Free energy of the Ising model with couplings of both signs on the trilayer square lattice with two types of bond

The infinite trilayer square lattice has sites A, B and C in each cell (x,y). With a bare letter meaning cell 0, the bonds of type 1 are the translates of A–A(1,0), A–A(0,1), B–B(1,0), B–B(0,1), C–C(1,0) and C–C(0,1); those of type 2 are the translates of A–B and B–C. Each site has a spin + or −, and δᵢⱼ is 1 for equal spins and 0 otherwise. The Boltzmann weight has a factor (1/2)^δᵢⱼ for each bond of type 1 and (5/4)^δᵢⱼ for each bond of type 2. Up to a shift of the energy's zero, that is H = −ΣJσᵢσⱼ with βJ₁ = −0.347 and βJ₂ = 0.112. Z sums these weights on a box of N sites with free boundaries. Bound p = lim (ln Z)/N, which is −βf per site.

Bounds are rounded outwards (lower ones down, upper ones up), and the gaps between them come from the printed numbers.

Label sublattices by x + y mod 2, and give the states +, − independent probabilities (1/13, 12/13) on A₀ and C₀; (12/13, 1/13) on A₁ and C₁; (1/17, 16/17) on B₀; (16/17, 1/17) on B₁. By Gibbs–Bogoliubov, p is at least any state's entropy plus its mean log weight, here 0.2554 + 0.2632 ln(1/2) + 0.5822 ln(5/4), so p ≥ 0.2028.

Order the sites by y, then x, then letter, and write the weight as a product of one factor W per site, which depends on that site and on a few earlier ones, its shield. Summing over the last site turns its W into a number R(shield), and so on backwards, so each site multiplies Z by between min R and max R. Moving a positive factor from some sites in one W to their translates in another leaves p unchanged, and can make R more even. Each site is numbered 0, and its shield 1, 2, … is the first k of its list, but always includes those before the semicolon, with which it interacts.
A: A(−1,0), A(0,−1); A(1,−1), B(−1,0), B(0,−1), A(2,−1), B(1,−1), A(3,−1), B(2,−1), A(−2,0), C(−1,0), C(0,−1)
B: A, B(−1,0), B(0,−1); B(1,−1), C(−1,0), C(0,−1), B(2,−1), C(1,−1), A(1,−1), B(3,−1), B(−2,0), C(2,−1)
C: B, C(−1,0), C(0,−1); C(1,−1), C(2,−1), B(1,−1), C(3,−1), C(−2,0), B(−1,0), B(2,−1), A, B(3,−1)
Shield states are listed up to reversing all spins.

With nothing moved, only the sites that interact with site 0 matter.
A: W = (1/2)^(δ₀₁ + δ₀₂), so R(++) = 1/4 + 1 = 5/4, R(+−) = 2×1/2 = 1.
B: W = (1/2)^(δ₀₂ + δ₀₃) · (5/4)^δ₀₁, so R(+++) = 5/16 + 1 = 21/16, R(++−) = R(+−+) = 5/8 + 1/2 = 9/8, R(+−−) = 5/4 + 1/4 = 3/2.
C: W = (1/2)^(δ₀₂ + δ₀₃) · (5/4)^δ₀₁, so R(+++) = 5/16 + 1 = 21/16, R(++−) = R(+−+) = 5/8 + 1/2 = 9/8, R(+−−) = 5/4 + 1/4 = 3/2.
Hence 1 × 9/8 × 9/8 ≤ e^(3p) ≤ 5/4 × 3/2 × 3/2, and 0.078 ≤ p ≤ 0.345.

At k = 3, move factors from 1,2 of A to 0,3 of A.
A: W = (1/2)^(δ₀₁ + δ₀₂) · (5/4)^(δ₀₃ − δ₁₂), so R(+++) = 1/4 + 4/5 = 21/20, R(++−) = 1/5 + 1 = 6/5, R(+−+) = R(+−−) = 5/8 + 1/2 = 9/8.
B: W = (1/2)^(δ₀₂ + δ₀₃) · (5/4)^δ₀₁, so R(+++) = 5/16 + 1 = 21/16, R(++−) = R(+−+) = 5/8 + 1/2 = 9/8, R(+−−) = 5/4 + 1/4 = 3/2.
C: W = (1/2)^(δ₀₂ + δ₀₃) · (5/4)^δ₀₁, so R(+++) = 5/16 + 1 = 21/16, R(++−) = R(+−+) = 5/8 + 1/2 = 9/8, R(+−−) = 5/4 + 1/4 = 3/2.
Hence 21/20 × 9/8 × 9/8 ≤ e^(3p) ≤ 6/5 × 3/2 × 3/2, and 0.094 ≤ p ≤ 0.332.

At k = 4, move factors from 1,2 of A to 0,3 of A; 2,3 of B to 0,4 of B; 3,4 of B to 2,0 of B; 2,3 of C to 0,4 of C and 3,4 of C to 2,0 of C.
A: W = (1/2)^(δ₀₁ + δ₀₂) · (6/5)^(δ₀₃ − δ₁₂), so R(++++) = R(+++−) = 1/4 + 5/6 = 13/12, R(++−+) = R(++−−) = 5/24 + 1 = 29/24, and otherwise R = 11/10.
B: W = (1/2)^(δ₀₂ + δ₀₃) · (5/4)^δ₀₁ · (9/7)^(δ₀₄ − δ₂₃) · (7/8)^(δ₀₂ − δ₃₄), so R(++++) = 1.201, R(+++−) = 1.213, R(++−+) = 1.203, R(++−−) = 1.360, R(+−++) = 1.418, R(+−+−) = 0.625 + 0.563 = 1.188, R(+−−+) = 1.250 + 0.170 = 1.420, R(+−−−) = 1.361.
C: W = (1/2)^(δ₀₂ + δ₀₃) · (5/4)^δ₀₁ · (9/7)^(δ₀₄ − δ₂₃) · (7/8)^(δ₀₂ − δ₃₄), so R(++++) = 1.201, R(+++−) = 1.213, R(++−+) = 1.203, R(++−−) = 1.360, R(+−++) = 1.418, R(+−+−) = 0.625 + 0.563 = 1.188, R(+−−+) = 1.250 + 0.170 = 1.420, R(+−−−) = 1.361.
Hence, rounding outwards, 13/12 × 1.187 × 1.187 ≤ e^(3p) ≤ 29/24 × 1.421 × 1.421, and 0.140 ≤ p ≤ 0.298.

Next, arbitrary moved factors are optimized for each side separately, the lower one by a local search. The upper bound is then the Markov entropy decomposition, which replaces the entropy per site by that of a site given its shield. Gaps are relative to Δ = p − 0.0744, the gain over uniformly random states, which is 0.147 at the midpoint of the best bounds.
k | shield states | p ≥ | p ≤ | gap/Δ | time
2 | 10 | 0.078 | 0.345 | 182% | 0.05 s
3 | 12 | 0.108 | 0.327 | 149% | 0.06 s
4 | 24 | 0.147 | 0.286 | 95% | 0.07 s
5 | 48 | 0.161 | 0.267 | 72% | 0.07 s
6 | 96 | 0.181 | 0.258 | 52% | 0.08 s
8 | 384 | 0.192 | 0.248 | 38% | 0.2 s
10 | 1,536 | 0.198 | 0.242 | 30% | 0.9 s
12 | 6,144 | 0.203 | 0.239 | 24% | 9 s

The table's lower bounds first beat the product state's at k = 12. The Bethe approximation, 0.2201, is not excluded by the bounds. At k = 8, the upper bound is 0.345 with nothing moved, no better with one-site factors, 0.249 with pairs, no better with triples and 0.248 with four-site factors, as with all factors.

The local distribution that attains the k = 12 upper bound has, uncertified, ⟨δᵢⱼ⟩ = 0.211 on type 1 and ⟨δᵢⱼ⟩ = 0.745 on type 2, against 0.132 and 0.873 in the product state. With the weight (5/4)^(δᵢⱼ) changed to w^(δᵢⱼ), the bounds on p are these.
w | product state ≥ | k = 8 ≥ | k = 8 ≤
8/7 | 0.150 | 0.163 | 0.204
6/5 | 0.179 | 0.179 | 0.228
5/4 | 0.202 | 0.192 | 0.248
4/3 | 0.241 | 0.214 | 0.282
3/2 | 0.312 | 0.255 | 0.345
2 | 0.490 | 0.373 | 0.511